Onsager's bound for 75 ions in a round harmonic trap

75 classical point ions move in three dimensions: 2 of kind A (charge q = 1, stiffness s = 1), 8 of kind B (charge q = 1, stiffness s = 2), 50 of kind C (charge q = 1, stiffness s = 4) and 15 of kind D (charge q = 2, stiffness s = 8). A pair at distance r has the energy qq′/r, and the trap gives each particle qsρ²/2, where ρ is its distance from the centre. Enclose the lowest energy E₀.

Bounds are rounded outwards (lower ones down, upper ones up). Percentage gaps come from the printed bounds.

Onsager's idea is to smear each charge over a ball of radius a. By Newton's theorem that can only lower the repulsions, and it adds the self-energy 3q²/(5a). The result is a charged fluid, whose energy is convex in its density, so it can't lie below the fluid's equilibrium.

The fluid. A layer that encloses the charge y balances at ρ³ = y/s, and adds (3/2)(sy²)^(1/3) per unit charge, whose integral is 0.9(sy⁵)^(1/3). Stiffer kinds lie inside, with empty gaps between them.
kind | y | ρ | energy
D | 0 to 30 | 0 to 1.554 | 521.364
C | 30 to 80 | 1.957 to 2.714 | 1708.195
B | 80 to 88 | 3.42 to 3.53 | 289.962
A | 88 to 90 | 4.448 to 4.481 | 59.802
The total is 2579.323.

Smearing also raises a particle's trap energy by (3/10)qsa². The two costs are least at a³ = q/s, when the ball has the fluid's density, and then total 0.9q²/a. The table uses the unrounded a.
kind | a | cost each | cost in all
A | 1 | 0.9 | 1.800
B | 0.7937 | 1.13393 | 9.071
C | 0.63 | 1.42866 | 71.433
D | 0.63 | 5.71464 | 85.720
Subtracting 168.024 gives E₀ ≥ 2411.2.

The best of 300 numerical descents gives 2411.2 ≤ E₀ ≤ 2422.3. Its particles lie at these ρ:
kind | fluid | crystal | 2a | median distance to the nearest particle of any kind
A | 4.45–4.48 | 2 at 4.40 | 2.00 | 2.16
B | 3.42–3.53 | 8 at 3.42–3.43 | 1.59 | 1.50
C | 1.96–2.71 | 50 at 2.30–2.39 | 1.26 | 1.15
D | 0.00–1.55 | 1 at 0.002, 14 at 1.12–1.15 | 1.26 | 1.02

Overlapping balls account for 1.6% of the gap (uncertified, from unrounded values): 91 CC pairs within 1.26, the closest at 1.11 (0.1%); 5 CD pairs within 1.26, the closest at 1.23 (under 0.1%) and 50 DD pairs within 1.26, the closest at 1.02 (1.5%). The rest is the smeared crystal's energy above the fluid's. Relative to the correlation energy, 157.0, by which the crystal undercuts the 2579.323 of the fluid, the gap is 7.1%. Other shapes, each at its best size, do no better:
smearing | lower bound | gap
hollow spheres | 2402.9 | 12%
Gaussian clouds | 2405.5 | 11%
balls of one radius, 0.64 | 2410.5 | 7.5%

By the virial theorem the trap holds a third of E₀, so in any ground state its energy is between 803.7 and 807.5.